The third heavy-hole miniband of a Ge/SiGe superlattice with four layers in 12.2 nm

At zero in-plane momentum, a heavy hole's envelope u(z) has H = −(d/dz) p (d/dz) + V, with p = (38.1/m) meV nm² for a relative mass m. These model layers repeat without end:

layer | material | d (nm) | V (meV) | m
1 | Si0.3Ge0.7 | 2 | 210 | 0.22
2 | Ge | 5 | 0 | 0.2
3 | Si0.3Ge0.7 | 1.2 | 210 | 0.22
4 | Ge | 4 | 0 | 0.2

Enclose miniband 3 for all Bloch vectors, in meV.

All bounds are rounded outwards (lower ones down, upper ones up). Widths, gaps and percentages come from the printed bounds.

A free (Neumann) cut lets u jump, so it can only lower the levels. A hard (Dirichlet) one forces u = 0, and can only raise them. Neither leaves any dependence on the Bloch vector. Cutting all four interfaces leaves boxes with levels V + p(jπ/d)², from j = 0 if free and j = 1 if hard. Here p ≈ 173.182, 190.50, 173.182, 190.50 and pπ²/d² ≈ 427.31, 75.206, 1187.0, 117.51. Rounded outwards, the free levels start 0, 0, 75, 117 and the hard ones 76, 118, 301, 471.

Cutting through the middles of layers 1 and 3 leaves two wells.

between layers | lowest free levels ≥ | lowest hard levels ≤
1 and 3 | 29.6, 118.8, 263.1 | 46.2, 184.1, 411.7
3 and 1 | 38.8, 154.9 | 64.9, 258.2

Sorted, these put miniband 3 in [118.8, 184.1] and miniband 4 above 154.9, which doesn't separate them.

Each level is certified by a count. A layer's solution with end values u and w gives ⟨H − E⟩ = a(u² + w²) − 2buw, where q = √(|E − V|/p), a = pq cot qd and b = pq/sin qd (hyperbolic if E < V). Adding these forms gives an exact Schur complement, a cyclic matrix in which neighbouring interfaces couple by −b (the last by +b if u is antiperiodic). So the levels below E number Σ ⌊qd/π⌋, over layers with E > V, plus that matrix's negative pivots (Wittrick–Williams).

By Floquet theory the bottom of miniband 3 is the third periodic level. At E = 130.9, with p and q unrounded in the later columns:

layer | E − V | q | qd | a | b
1 | −79.1 | 0.6758 | 1.352 | 133.847 | 64.932
2 | 130.9 | 0.8289 | 4.145 | 100.705 | −187.291
3 | −79.1 | 0.6758 | 0.811 | 174.652 | 129.633
4 | 130.9 | 0.8289 | 3.316 | 897.517 | −911.303

From the interface before layer 1, the diagonal is 1031.364, 234.552, 275.357, 1072.169 and the corner entry 911.303. These rounded entries have pivots 1031, 230, 123, 0.40, of the same signs as the exact ones, so the count is 2 + 0 = 2 and the bottom is above 130.9.

The top of miniband 3 is the third antiperiodic level. At E = 149.7:

layer | E − V | q | qd | a | b
1 | −60.3 | 0.5901 | 1.180 | 123.49 | 69.34
2 | 149.7 | 0.8865 | 4.432 | 48.57 | −175.72
3 | −60.3 | 0.5901 | 0.708 | 167.67 | 132.93
4 | 149.7 | 0.8865 | 3.546 | 394.70 | −429.31

From the interface before layer 1, the diagonal is 518.19, 172.06, 216.24, 562.37 and the corner entry −429.31. These rounded entries have pivots 518, 163, 26.6, −3.0, of the same signs as the exact ones, so the count is 2 + 1 = 3 and the top is below 149.7.

Bisecting on the same count gives the levels for each choice of cut:

cut at | bottom ≥ | top ≤ | excess over the last row's width | time
every interface | 75 | 301 | 1107% | –
every barrier | 118.8 | 184.1 | 249% | 0.2 s
middle of layer 1 only | 129.3 | 152.9 | 26% | 50 ms on average
middle of layer 2 only | 57.6 | 150.0 | 394% | –
middle of layer 3 only | 125.9 | 164.3 | 105% | –
middle of layer 4 only | 57 | 187 | 594% | –
no cut | 130.92 | 149.64 | – | 32 ms

The free cut in layer 3 loses about 5.0 at the bottom. Adding γu² just after it and subtracting γu² just before it changes nothing in the uncut crystal, but makes the bound 129.50 at γ = −27, 130.92 at γ = −54 and 121.09 at γ = −110 meV nm. These γ are chosen from the uncut crystal's edge state, as about half, once and twice its p(du/dz)/u ≈ −54.1 there.

With no cut, the bottom is also at most 130.93 and the top at least 149.63, so the width lies in [18.70, 18.72]. Miniband 2 ends in [56.90, 56.91], so the gap below lies in [74.01, 74.03]. Miniband 4 starts in [188.30, 188.31], so the gap above lies in [38.66, 38.68].